Lowest level of a quantum-well structure with 200 meV barriers

In this cross-section the outer rectangles reach to infinity. The inner columns are 3, 4 and 5 nm wide, and the inner rows, from the top, 5 and 6 nm high.

  1   [2]   3    4    5
  6   [7]  [8]  [9] [10]
 11  [12]  13  [14]  15
 16   17   18  [19]  20

Brackets mark the well material, with V = 0 and effective mass m = 0.1. Elsewhere V = 200 meV and m = 0.1. Bound the lowest level E of −∇·c∇ + V in the plane, where c = (38.1/m) meV·nm², and its binding energy below the continuum of the quantum wells. Then bound the probabilities of some well-occupied rectangles.

Bounds, including those on the binding energy and probabilities, are rounded outwards (lower ones down, upper ones up). Gaps, binding energies and the probabilities' ranges come from the printed bounds.

In meV and nm, c = 381.0 throughout. Motion along any one column or row costs at least that line's one-dimensional lowest level ε.

line | well widths | ε ≥
column 1, 6, 11, 16 | no well | 200
column 2, 7, 12, 17 | unbounded | 0
column 3, 8, 13, 18 | 5 nm | 59.9
column 4, 9, 14, 19 | unbounded | 0
column 5, 10, 15, 20 | 5 nm | 59.9
row 1, 2, 3, 4, 5 | 3 nm | 101.9
row 6, 7, 8, 9, 10 | unbounded | 0
row 11, 12, 13, 14, 15 | 3 nm and 5 nm | 59.5
row 16, 17, 18, 19, 20 | 5 nm | 59.9

The outermost lines put the continuum's edge between 59.931 and 59.932. With ε as the potential along the other axis, and c throughout, the adiabatic bound is E ≥ 31.9 by columns and 37.5 by rows. Hard walls around a 5 nm strip give E ≤ 381.0×π²/25 ≤ 150.5, too high to show binding.

Hersch's method gives each shared border its own number p, and adds p∫ψ² over that border to the energy on one side and −p∫ψ² on the other, which changes nothing in total. Each rectangle then separates into intervals with these Robin coefficients at their ends (c∂ψ/∂n + pψ = 0), and E is at least the lowest rectangle's level. The table gives each interval's two coefficients and its ground state, with rounded constants and coordinates measured within the rectangle, and adds up the exact levels, each rounded down.

rectangle | x ends: ground state | y ends: ground state | level ≥
1 | (open, −232): exp(0.609x) | (−60, open): exp(−0.157y) | 200 − 141.3 − 9.5 = 49.2
2 | (232, 62): cos(0.436x − 0.95) | (−94, open): exp(−0.247y) | 72.3 − 23.2 = 49.1
3 | (−62, −24): cosh(0.254(4−x) − 0.25) | (−220, open): exp(−0.577y) | 200 − 24.6 − 127.1 = 48.3
4 | (24, 30): cos(0.163x − 0.37) | (−248, open): exp(−0.651y) | 200 + 10.1 − 161.5 = 48.6
5 | (−30, open): exp(−0.0787x) | (−238, open): exp(−0.625y) | 200 − 2.4 − 148.7 = 48.9
6 | (open, −256): exp(0.672x) | (56, 60): cos(0.232y − 0.56) | 200 − 172.1 + 20.5 = 48.4
7 | (256, −58): sin(0.215x + 0.31) | (98, 94): cos(0.288y − 0.73) | 17.6 + 31.5 = 49.1
8 | (58, −38): sinh(0.0439x + 0.30) | (136, 220): sin(0.359(5−y) + 0.56) | −0.8 + 49.1 = 48.3
9 | (38, 44): cos(0.199x − 0.47) | (40, 248): sin(0.297(5−y) + 0.43) | 15.0 + 33.5 = 48.5
10 | (−44, open): exp(−0.115x) | (164, 238): sin(0.376(5−y) + 0.54) | −5.1 + 53.9 = 48.8
11 | (open, −238): exp(0.625x) | (210, −56): sinh(0.0872y + 0.16) | 200 − 148.7 − 2.9 = 48.4
12 | (238, 58): cos(0.434x − 0.96) | (220, −98): sinh(0.247y + 0.46) | 71.6 − 23.2 = 48.4
13 | (−58, −184): cosh(0.513x − 0.31) | (38, −136): cosh(0.362y + 0.28) | 200 − 100.4 − 50.0 = 49.6
14 | (184, 174): cos(0.364x − 0.92) | (68, −40): sinh(0.0753y + 0.45) | 50.5 − 2.2 = 48.3
15 | (−174, open): exp(−0.457x) | (26, −164): cosh(0.434y + 0.16) | 200 − 79.5 − 71.8 = 48.7
16 | (open, −116): exp(0.304x) | (open, −210): exp(0.551y) | 200 − 35.4 − 115.8 = 48.8
17 | (116, −98): sinh(0.245x + 1.1) | (open, −220): exp(0.577y) | 200 − 22.8 − 127.1 = 50.1
18 | (98, −234): cosh(0.618x + 0.44) | (open, −38): exp(0.0997y) | 200 − 145.5 − 3.8 = 50.7
19 | (234, 238): sin(0.399(5−x) + 0.57) | (open, −68): exp(0.178y) | 60.7 − 12.2 = 48.5
20 | (−238, open): exp(−0.625x) | (open, −26): exp(0.0682y) | 200 − 148.7 − 1.8 = 49.5

Hence E ≥ 48.3, set by rectangles 3, 8 and 14. Subdividing tightens this. Each row below uses the optimal p on its grid for the lower bound, and Rayleigh–Ritz with piecewise biquadratic functions for the upper one. Those end in exponential tails.

parts per inner side | per open side | numbers p | lower | upper | gap/binding | time
1 | 1 | 31 | 48.63 | 53.39 | 49% | 8 ms
2 | 2 | 142 | 49.62 | 50.46 | 8.6% | 30 ms
4 | 4 | 604 | 49.97 | 50.14 | 1.7% | 70 ms
8 | 8 | 2488 | 50.084 | 50.127 | 0.44% | 0.4 s
16 | 17 | 10676 | 50.114 | 50.125 | 0.11% | 2.8 s

It binds by 9.806 to 9.818 meV (the table divides by the first), where the adiabatic bound allows 22.5 and the certificate 11.7.

Add a potential ±v where the ground state has probability P. As a trial state it gives E(±v) ≤ E ± vP, so with E ≤ 50.125, Hersch's lower bounds on E(+v) and E(−v) confine P.

place | v | E(+v) ≥ | E(−v) ≥ | proved range of P | best trial state
9 | 2 | 50.699 | 49.450 | 28.7% to 33.8% | 31.3%
14 | 2 | 50.498 | 49.651 | 18.6% to 23.7% | 21.1%
10 | 2 | 50.394 | 49.741 | 13.4% to 19.2% | 16.3%
8 | 2 | 50.345 | 49.810 | 11.0% to 15.8% | 13.3%
the barrier | 5 | 50.551 | 49.605 | 8.5% to 10.4% | 9.5%